Going beyond T2′ by ruling out fractions of an electron

Example 1: the radical anion of nitrous acid with its O1–N bond stretched to 3.75 Å, in the valence orbitals of 6-31G

HNO₂⁻, the radical anion of nitrous acid (SMILES ON=O, with its heavy atoms numbered from the left), with its O1–N bond stretched from 1.52 to 3.75 Å. Its nuclei are fixed at these points, in Å:
O1 −0.731 −2.408 0
N 0.974 0.931 0
O3 0.087 1.866 0
H −1.671 −2.182 0
We keep 19 electrons in 13 localized ROHF/6-31G valence orbitals of the doublet, freeze 6 core electrons and leave out everything beyond the span of the intrinsic atomic orbitals (built on a minimal ANO-RCC basis). They are 9 filled, 1 half filled and 3 empty valence.

H is the Hamiltonian in these orbitals, defined by its integrals rounded to doubles, and E₀ is its lowest doublet energy, in this finite basis and not the continuum. Energies are in millihartree, measured from the Hartree–Fock energy, rounded to −204.45476 hartree. Hartree–Fock means the solution that our iterations reach, which need not be the lowest. Bounds are proved, rounding errors included, and other numbers are only computed. The bounds are rounded outwards, and the windows between them come from the printed numbers, as do percentages. A solve can stop short of its optimum, usually by under 0.1 millihartree, so two solves of the same program can differ slightly.

A lower bound L comes from a semidefinite program that writes H − L as a sum of squares, plus terms that vanish at this electron number and spin. The P, Q and G conditions supply the squares O†O in which O is a sum of terms a_p a_q (P), of terms a†_p a†_q (Q), or of terms a†_p a_q and a constant (G). The T2′ condition supplies (C + u)†(C + u) + (C + v)(C + v)†, whose three-body parts cancel. Here C is a sum of cubic terms a†_p a_q a_r, and u and v are sums of single annihilators. We take the state with S_z = S, and use the terms of T2′ that change S_z by ½. The dual program minimizes the energy over one- and two-electron density matrices that give the vanishing terms a zero mean and no allowed square a negative one. No real state need have these relaxed density matrices.

An upper bound comes from a trial state, for which we try two or more choices of orbitals and starting point, suggested by a rough solve with T2′, and keep the most promising. Apart from the bound, we compute the state's second-order perturbation correction, from a random sample of its terms if there are too many to sum. After the rough solve, each solve starts near the trial state's density matrices or from an earlier solution, so a relaxed value that hardly affects the lower bound can stay too close to the trial state's.

A selected-CI trial state of about 20,000 determinants in natural orbitals gives E₀ ≤ −168.9, and second-order perturbation theory would lower its energy by less than 0.01. P, Q and G give E₀ ≥ −196.0, so the window between the bounds is 27.1 wide. Adding T2′ gives E₀ ≥ −176.7, a window of 7.8. The rest of T2′, and the T1 condition, whose C is a sum of terms a_p a_q a_r, would together add 2.2.

To see what the relaxed density matrices of T2′ still get wrong, we recombine the orbitals into orthonormal ones that each lie on one atom. An arrow gives the neighbour that a hybrid points to.
number | orbital | occupation in the trial state | relaxed
1 | s(O1) | 2.00 | 1.99
2 | pz(O1) | 2.00 | 1.92
3 | p(O1) | 1.99 | 1.87
4 | sp(O1→H) | 1.15 | 1.19
5 | s(H) | 0.85 | 0.83
6 | s(N) | 1.98 | 1.98
7 | sp(N→O3) | 0.86 | 0.86
8 | sp(O3→N) | 1.15 | 1.16
9 | pz(N) | 1.26 | 1.25
10 | pz(O3) | 1.73 | 1.71
11 | p(N) | 0.74 | 0.87
12 | p(O3) | 1.28 | 1.37
13 | s(O3) | 1.99 | 1.99

The number N_A of electrons in any set A of these orbitals has integer eigenvalues, so (N_A − k)(N_A − k − 1) ≥ 0 for every integer k. If N_A has the mean k + f, with 0 ≤ f < 1, this says that its variance is at least f(1 − f). That is a condition on the two-electron density matrix, but P, Q, G and T2′ don't always imply it. Where it fails, we let X be the sum of the most violated of these operators, and bound H − μX, which lies below H for μ ≥ 0. The bound is concave in μ, and its slope is minus the relaxed mean of X. So the first slope limits the gain, and the best μ is where that mean changes sign. We round the largest possible gains up.

Each of up to four rounds tests one or more sets that hold all the orbitals of an atom or a fragment. Later rounds skip those that were far from violated, but always keep the tightest. Each round also runs a local search over all sets from 300 random starts, but we list and use the set that this finds only if it is violated by at least 0.01, and by 15% more than the others. We start at the μ whose largest possible gain is about 45% of the distance from the bound to the trial energy with its second-order correction, and choose up to five more from the results so far and the distance that is left.

Round 1.
set | mean and variance in the trial state | relaxed | relaxed variance − f(1 − f)
A1 = {1–5}, on O1 and H | 7.993, 0.007 | 7.809, 0.039 | 0.039 − 0.809·0.191 = −0.116
A2 = {1–4}, on O1 | 7.141, 0.393 | 6.978, 0.462 | 0.462 − 0.978·0.022 = 0.440
A3 = {6, 7, 9, 11}, on N | 4.849, 0.591 | 4.958, 0.584 | 0.584 − 0.958·0.042 = 0.544
A4 = {8, 10, 12, 13}, on O3 | 6.158, 0.589 | 6.233, 0.576 | 0.576 − 0.233·0.767 = 0.397
Take X = (N_A1 − 7)(N_A1 − 8), whose relaxed mean is −0.116.
μ | largest possible gain | E₀ ≥ | gain | relaxed mean of N_A1 | of X
30 | 3.5 | −173.7 | 3.0 | 7.86 | −0.087
60 | 7.0 | −171.6 | 5.1 | 7.91 | −0.051
100 | 11.6 | −170.4 | 6.3 | 7.97 | −0.013
120 | 14.0 | −170.1 | 6.6 | 7.99 | −0.004
140 | 16.3 | −170.1 | 6.6 | 7.99 | −0.001
160 | 18.6 | −170.1 | 6.6 | 7.99 | −0.001
We keep μ = 160, which leaves a window of 1.2.

Round 2, keeping what we have subtracted so far.
set | mean and variance in the trial state | relaxed | relaxed variance − f(1 − f)
A1 | 7.993, 0.007 | 7.991, 0.008 | 0.008 − 0.991·0.009 = −0.001
Too little violation is left in these sets to be worth another round.

So the best try gives −170.1 ≤ E₀ ≤ −168.9, and these inequalities have closed 85% of the window that T2′ left.

Example 2: the radical anion of nitrous acid with its N–O3 bond stretched to 2.80 Å, in the valence orbitals of 6-31G

The definitions and methods carry over from above, with every symbol now referring to this example.

HNO₂⁻, the radical anion of nitrous acid (SMILES ON=O, with its heavy atoms numbered from the left), with its N–O3 bond stretched from 1.29 to 2.80 Å. Its nuclei are fixed at these points, in Å:
O1 0.251 −1.53 0
N 0.94 −0.18 0
O3 −0.988 1.851 0
H −0.689 −1.304 0
We keep 19 electrons in 13 localized ROHF/6-31G valence orbitals of the doublet, freeze 6 core electrons and leave out everything beyond the span of the intrinsic atomic orbitals (built on a minimal ANO-RCC basis). They are 9 filled, 1 half filled and 3 empty valence.

Energies are in millihartree, measured from the Hartree–Fock energy, rounded to −204.35926 hartree.

A selected-CI trial state of about 20,000 determinants in localized orbitals gives E₀ ≤ −150.4, and second-order perturbation theory would lower its energy by less than 0.01. P, Q and G give E₀ ≥ −227.9, so the window between the bounds is 77.5 wide. Adding T2′ gives E₀ ≥ −210.6, a window of 60.2. The rest of T2′, and the T1 condition, whose C is a sum of terms a_p a_q a_r, would together add less than 0.1.

To see what the relaxed density matrices of T2′ still get wrong, we recombine the orbitals into orthonormal ones that each lie on one atom.
number | orbital | occupation in the trial state | relaxed
1 | sp(O1) | 1.99 | 1.98
2 | pz(O1) | 1.92 | 1.94
3 | sp(O1→N) | 1.33 | 1.28
4 | sp(N→O1) | 0.69 | 0.73
5 | sp(O1→H) | 1.29 | 1.31
6 | s(H) | 0.72 | 0.70
7 | s(N) | 1.98 | 1.98
8 | p(N) | 1.78 | 1.32
9 | s(O3) | 2.00 | 2.00
10 | p(O3) | 2.00 | 1.94
11 | pz(O3) | 1.00 | 1.29
12 | pz(N) | 1.07 | 1.30
13 | p′(O3) | 1.23 | 1.24

Round 1.
set | mean and variance in the trial state | relaxed | relaxed variance − f(1 − f)
A1 = {9–11, 13}, on O3 | 6.230, 0.178 | 6.469, 0.020 | 0.020 − 0.469·0.531 = −0.229
A2 = {1–3, 5}, on O1 | 6.530, 0.671 | 6.506, 0.662 | 0.662 − 0.506·0.494 = 0.412
A3 = {4, 7, 8, 12}, on N | 5.519, 0.479 | 5.329, 0.389 | 0.389 − 0.329·0.671 = 0.168
Take X = (N_A1 − 6)(N_A1 − 7), whose relaxed mean is −0.229.
μ | largest possible gain | E₀ ≥ | gain | relaxed mean of N_A1 | of X
120 | 27.5 | −184.0 | 26.6 | 6.46 | −0.212
240 | 55.0 | −160.7 | 49.9 | 6.43 | −0.162
290 | 66.5 | −154.1 | 56.5 | 6.36 | −0.085
320 | 73.3 | −152.8 | 57.8 | 6.27 | −0.006
360 | 82.5 | −153.1 | 57.5 | 6.29 | 0.028
We keep μ = 320, which leaves a window of 2.4.

Round 2, keeping what we have subtracted so far.
set | mean and variance in the trial state | relaxed | relaxed variance − f(1 − f)
A1 | 6.230, 0.178 | 6.269, 0.191 | 0.191 − 0.269·0.731 = −0.006
A3 | 5.519, 0.479 | 5.490, 0.476 | 0.476 − 0.490·0.510 = 0.226
Too little violation is left in these sets to be worth another round.

So the best try gives −152.8 ≤ E₀ ≤ −150.4, and these inequalities have closed 96% of the window that T2′ left.

Example 3: CrH(NO)⁺ with its Cr–N bond stretched to 3.15 Å (quartet), in the valence orbitals of 6-31G

The definitions and methods carry over from above, with every symbol now referring to this example.

CrH(NO)⁺, linear at the metal, with its Cr–N bond stretched from 1.69 to 3.15 Å. Its nuclei are fixed at these points, in Å:
Cr 0 0 1.374
H 0 0 3.024
N 0 0 −1.776
O 0 0 −2.946
We keep 17 electrons in 15 localized ROHF/6-31G valence orbitals of the quartet, freeze 22 core electrons and leave out everything beyond the span of the intrinsic atomic orbitals (built on a minimal ANO-RCC basis, with no 4p shell on Cr). They are 7 filled, 3 half filled and 5 empty valence.

H is the Hamiltonian in these orbitals, defined by its integrals rounded to doubles, and E₀ is its lowest quartet energy, in this finite basis and not the continuum. Energies are in millihartree, measured from the Hartree–Fock energy, rounded to −1172.56539 hartree.

A selected-CI trial state of about 200,000 determinants in natural orbitals gives E₀ ≤ −262.0, and second-order perturbation theory would lower its energy by less than 0.01. P, Q and G give E₀ ≥ −308.9, so the window between the bounds is 46.9 wide. Adding T2′ gives E₀ ≥ −268.6, a window of 6.6. The rest of T2′, and the T1 condition, whose C is a sum of terms a_p a_q a_r, would together add 3.1.

To see what the relaxed density matrices of T2′ still get wrong, we recombine the orbitals into orthonormal ones that each lie on one atom.
number | orbital | occupation in the trial state | relaxed
1 | dxz(Cr) | 1.00 | 0.96
2 | s(Cr) | 0.70 | 0.72
3 | s(H) | 1.27 | 1.26
4 | sp(N) | 1.97 | 1.96
5 | sp(N→O) | 0.88 | 0.88
6 | sp(O→N) | 1.13 | 1.13
7 | py(N) | 1.34 | 1.22
8 | py(O) | 1.66 | 1.56
9 | px(N) | 0.80 | 0.90
10 | px(O) | 1.21 | 1.28
11 | sp(O) | 1.99 | 1.99
12 | d(Cr) | 0.81 | 0.82
13 | dxy(Cr) | 1.00 | 0.95
14 | sd(Cr) | 0.25 | 0.43
15 | dyz(Cr) | 1.00 | 0.93

Round 1.
set | mean and variance in the trial state | relaxed | relaxed variance − f(1 − f)
A1 = {1–3, 12–15}, on Cr and H | 6.024, 0.024 | 6.079, 0.025 | 0.025 − 0.079·0.921 = −0.048
A2 = {1, 2, 12–15}, on Cr | 4.754, 0.353 | 4.815, 0.353 | 0.353 − 0.815·0.185 = 0.202
A3 = {4, 5, 7, 9}, on N | 4.988, 0.689 | 4.960, 0.670 | 0.670 − 0.960·0.040 = 0.632
A4 = {6, 8, 10, 11}, on O | 5.988, 0.675 | 5.961, 0.657 | 0.657 − 0.961·0.039 = 0.620
A5 = {12, 13, 15}, found by a search | 2.807, 0.160 | 2.696, 0.148 | 0.148 − 0.696·0.304 = −0.064
Take X = (N_A1 − 6)(N_A1 − 7) + (N_A5 − 2)(N_A5 − 3), whose relaxed mean is −0.112.
μ | largest possible gain | E₀ ≥ | gain | relaxed mean of N_A1, N_A5 | of X
26 | 3.0 | −268.4 | 0.2 | 6.08, 2.69 | 0.106
14 | 1.6 | −267.8 | 0.8 | 6.07, 2.72 | 0.001
We keep μ = 14, which leaves a window of 5.8.

Round 2, keeping what we have subtracted so far.
set | mean and variance in the trial state | relaxed | relaxed variance − f(1 − f)
A1 | 6.024, 0.024 | 6.070, 0.026 | 0.026 − 0.070·0.930 = −0.039
A2 | 4.754, 0.353 | 4.805, 0.355 | 0.355 − 0.805·0.195 = 0.198
Take X = (N_A1 − 6)(N_A1 − 7), whose relaxed mean is −0.039.
μ | largest possible gain | E₀ ≥ | gain | relaxed mean of N_A1 | of X
66 | 2.6 | −266.0 | 1.8 | 6.04 | −0.015
120 | 4.7 | −266.4 | 1.4 | 5.98 | 0.051
100 | 3.9 | −265.8 | 2.0 | 6.02 | 0.009
85 | 3.4 | −265.8 | 2.0 | 6.03 | −0.005
We keep μ = 85, which leaves a window of 3.8.

Round 3, keeping what we have subtracted so far.
set | mean and variance in the trial state | relaxed | relaxed variance − f(1 − f)
A1 | 6.024, 0.024 | 6.032, 0.026 | 0.026 − 0.032·0.968 = −0.005
A2 | 4.754, 0.353 | 4.772, 0.353 | 0.353 − 0.772·0.228 = 0.177
A6 = {1, 12, 15}, found by a search | 2.807, 0.160 | 2.755, 0.158 | 0.158 − 0.755·0.245 = −0.027
Take X = (N_A6 − 2)(N_A6 − 3), whose relaxed mean is −0.027.
μ | largest possible gain | E₀ ≥ | gain | relaxed mean of N_A6 | of X
61 | 1.7 | −323.5 | −57.7 | 4.02 | 4.765
49 | 1.4 | −283.0 | −17.2 | 2.85 | 1.917
39 | 1.1 | −272.3 | −6.5 | 2.71 | 0.569
26 | 0.8 | −267.5 | −1.7 | 2.72 | 0.235
17 | 0.5 | −266.2 | −0.4 | 2.76 | 0.086
9.0 | 0.3 | −265.7 | 0.1 | 2.77 | 0.030
No try gains enough to keep, so we stop.
The best μ is smaller than any of these, and could gain at most 0.3.

So the best try gives E₀ ≥ −265.7, and these inequalities have closed 44% of the window that T2′ left. Using T1 and the rest of T2′ instead does better, and gives −265.5 ≤ E₀ ≤ −262.0. We haven't combined the two.

Example 4: the radical cation of hydrogen cyanide with its C–N bond stretched to 2.85 Å, in 6-31G*

The definitions and methods carry over from above, with every symbol now referring to this example.

CHN⁺, the radical cation of hydrogen cyanide (SMILES C#N), with its C–N bond stretched from 1.12 to 2.85 Å. Its nuclei are fixed at these points, in Å:
C 0 0 1.346
N 0 0 −1.504
H 0 0 2.455
We keep 9 electrons in 28 localized ROHF/6-31G* orbitals of the doublet, and freeze 4 core electrons. They are 4 filled, 1 half filled, 4 empty valence and 19 outer.

H is the Hamiltonian in these orbitals, defined by its integrals rounded to doubles, and E₀ is its lowest doublet energy, in this finite basis and not the continuum. Energies are in millihartree, measured from the Hartree–Fock energy, rounded to −92.13525 hartree.

A selected-CI trial state of about 1 million determinants in localized orbitals gives E₀ ≤ −301.6, and second-order perturbation theory would lower its energy by 0.09. P, Q and G give E₀ ≥ −399.1, so the window between the bounds is 97.5 wide. Adding T2′ gives E₀ ≥ −337.3, a window of 35.7. The rest of T2′, and the T1 condition, whose C is a sum of terms a_p a_q a_r, would together add 1.4.

To see what the relaxed density matrices of T2′ still get wrong, we recombine the orbitals into orthonormal ones that each lie on one atom. Outer orbitals lie beyond the valence shells.
number | orbital | occupation in the trial state | relaxed
1 | sp(C) | 1.27 | 1.47
2 | sp(C→H) | 1.13 | 1.13
3 | s(H) | 0.69 | 0.74
4 | s(N) | 1.96 | 1.95
5 | px(N) | 0.99 | 0.91
6 | py(N) | 0.99 | 0.92
7 | px(C) | 0.02 | 0.49
8 | py(C) | 0.99 | 0.49
9 | pz(N) | 0.87 | 0.82
10–18 | outer(C) | 0.03 | 0.03
19–27 | outer(N) | 0.05 | 0.05
28 | outer(H) | 0.00 | 0.00

Round 1.
set | mean and variance in the trial state | relaxed | relaxed variance − f(1 − f)
A1 = {4–6, 9, 19–27}, on N | 4.870, 0.118 | 4.648, 0.022 | 0.022 − 0.648·0.352 = −0.206
A2 = {1, 2, 7, 8, 10–18}, on C | 3.439, 0.478 | 3.611, 0.408 | 0.408 − 0.611·0.389 = 0.170
Take X = (N_A1 − 4)(N_A1 − 5), whose relaxed mean is −0.206.
μ | largest possible gain | E₀ ≥ | gain | relaxed mean of N_A1 | of X
78 | 16.1 | −322.5 | 14.8 | 4.70 | −0.169
160 | 33.0 | −311.8 | 25.5 | 4.80 | −0.068
260 | 53.6 | −314.3 | 23.0 | 4.93 | 0.192
220 | 45.4 | −310.8 | 26.5 | 4.86 | 0.030
190 | 39.2 | −310.6 | 26.7 | 4.84 | −0.013
We keep μ = 190, which leaves a window of 9.0.

Round 2, keeping what we have subtracted so far.
set | mean and variance in the trial state | relaxed | relaxed variance − f(1 − f)
A1 | 4.870, 0.118 | 4.835, 0.124 | 0.124 − 0.835·0.165 = −0.014
A2 | 3.439, 0.478 | 3.468, 0.480 | 0.480 − 0.468·0.532 = 0.231
Take X = (N_A1 − 4)(N_A1 − 5), whose relaxed mean is −0.014.
μ | largest possible gain | E₀ ≥ | gain | relaxed mean of N_A1 | of X
290 | 4.1 | −2327.3 | −2016.7 | 8.93 | 19.466
190 | 2.7 | −979.3 | −668.7 | 7.97 | 11.852
130 | 1.9 | −421.6 | −111.0 | 6.91 | 5.740
110 | 1.6 | −342.2 | −31.6 | 5.70 | 1.795
92 | 1.3 | −321.8 | −11.2 | 5.09 | 0.583
71 | 1.0 | −314.5 | −3.9 | 4.93 | 0.202
No try gains enough to keep, so we stop.
The best μ is smaller than any of these, and could gain at most 1.0.

So the best try gives −310.6 ≤ E₀ ≤ −301.6, and these inequalities have closed 75% of the window that T2′ left.

Example 5: Fe(CO)Cl₂⁻ with its C–O bond stretched to 2.35 Å (quartet), in the valence orbitals of 6-31G

The definitions and methods carry over from above, with every symbol now referring to this example.

Fe(CO)Cl₂⁻, trigonal planar at the metal, with its C–O bond stretched from 1.15 to 2.35 Å. Its nuclei are fixed at these points, in Å:
Fe 0 0 −0.097
C 0 0 1.743
O 0 0 4.093
Cl4 0 1.905 −1.197
Cl5 0 −1.905 −1.197
We keep 33 electrons in 22 localized ROHF/6-31G valence orbitals of the quartet, freeze 42 core electrons and leave out everything beyond the span of the intrinsic atomic orbitals (built on a minimal ANO-RCC basis, with no 4p shell on Fe). They are 15 filled, 3 half filled and 4 empty valence.

H is the Hamiltonian in these orbitals, defined by its integrals rounded to doubles, and E₀ is its lowest quartet energy, in this finite basis and not the continuum. Energies are in millihartree, measured from the Hartree–Fock energy, rounded to −2293.64706 hartree.

A selected-CI trial state of about 1 million determinants in natural orbitals gives E₀ ≤ −305.8, and second-order perturbation theory would lower its energy by 0.19. P, Q and G give E₀ ≥ −398.2, so the window between the bounds is 92.4 wide. Adding T2′ gives E₀ ≥ −338.9, a window of 33.1. The rest of T2′, and the T1 condition, whose C is a sum of terms a_p a_q a_r, would together add 1.9.

To see what the relaxed density matrices of T2′ still get wrong, we recombine the orbitals into orthonormal ones that each lie on one atom.
number | orbital | occupation in the trial state | relaxed
1 | dxz(Fe) | 1.09 | 1.23
2 | dyz(Fe) | 1.14 | 1.22
3 | py(C) | 0.92 | 0.87
4 | s(C) | 1.77 | 1.76
5 | p(C→O) | 0.86 | 0.89
6 | p(O→C) | 1.12 | 1.18
7 | s(O) | 2.00 | 1.99
8 | px(O) | 2.00 | 1.66
9 | py(O) | 1.01 | 1.46
10 | s(Cl4) | 1.92 | 1.92
11 | p(Cl4) | 1.90 | 1.90
12 | px(Cl4) | 1.99 | 1.99
13 | p′(Cl4) | 1.98 | 1.98
14 | s(Cl5) | 1.92 | 1.92
15 | p(Cl5) | 1.90 | 1.90
16 | px(Cl5) | 1.99 | 1.99
17 | p′(Cl5) | 1.98 | 1.98
18 | dxy(Fe) | 1.02 | 1.15
19 | dx²−y²(Fe) | 1.77 | 1.40
20 | dz²(Fe) | 1.31 | 1.27
21 | s(Fe) | 0.48 | 0.48
22 | px(C) | 0.93 | 0.86

Round 1.
set | mean and variance in the trial state | relaxed | relaxed variance − f(1 − f)
A1 = {6–9}, on O | 6.122, 0.137 | 6.281, 0.089 | 0.089 − 0.281·0.719 = −0.113
A2 = {1, 2, 18–21}, on Fe | 6.816, 0.630 | 6.757, 0.592 | 0.592 − 0.757·0.243 = 0.408
A3 = {3–5, 22}, on C | 4.477, 0.484 | 4.380, 0.416 | 0.416 − 0.380·0.620 = 0.180
A4 = {10–13}, on Cl4 | 7.793, 0.182 | 7.791, 0.182 | 0.182 − 0.791·0.209 = 0.017
A5 = {14–17}, on Cl5 | 7.793, 0.182 | 7.791, 0.182 | 0.182 − 0.791·0.209 = 0.017
Take X = (N_A1 − 6)(N_A1 − 7), whose relaxed mean is −0.113.
μ | largest possible gain | E₀ ≥ | gain | relaxed mean of N_A1 | of X
130 | 14.7 | −330.8 | 8.1 | 6.18 | 0.004
We keep μ = 130, which leaves a window of 25.0.

Round 2, keeping what we have subtracted so far.
set | mean and variance in the trial state | relaxed | relaxed variance − f(1 − f)
A1 | 6.122, 0.137 | 6.175, 0.149 | 0.149 − 0.175·0.825 = 0.005
A3 | 4.477, 0.484 | 4.448, 0.453 | 0.453 − 0.448·0.552 = 0.206
A4 | 7.793, 0.182 | 7.797, 0.178 | 0.178 − 0.797·0.203 = 0.016
A5 | 7.793, 0.182 | 7.797, 0.178 | 0.178 − 0.797·0.203 = 0.016
A6 = {12, 16, 18, 19}, found by a search | 6.758, 0.191 | 6.554, 0.137 | 0.137 − 0.554·0.446 = −0.110
Take X = (N_A6 − 6)(N_A6 − 7), whose relaxed mean is −0.110.
μ | largest possible gain | E₀ ≥ | gain | relaxed mean of N_A6 | of X
100 | 11.0 | −1455.1 | −1124.3 | 0.04 | 41.574
73 | 8.1 | −596.8 | −266.0 | 2.02 | 21.344
60 | 6.6 | −360.6 | −29.8 | 4.74 | 8.791
54 | 6.0 | −340.2 | −9.4 | 6.45 | 1.274
43 | 4.8 | −333.0 | −2.2 | 6.51 | 0.402
29 | 3.2 | −329.7 | 1.1 | 6.54 | 0.097
We keep μ = 29, which leaves a window of 23.9.

Round 3 still finds a violation, but its first solve doesn't converge, so we stop.

So the best try gives −329.7 ≤ E₀ ≤ −305.8, and these inequalities have closed 28% of the window that T2′ left.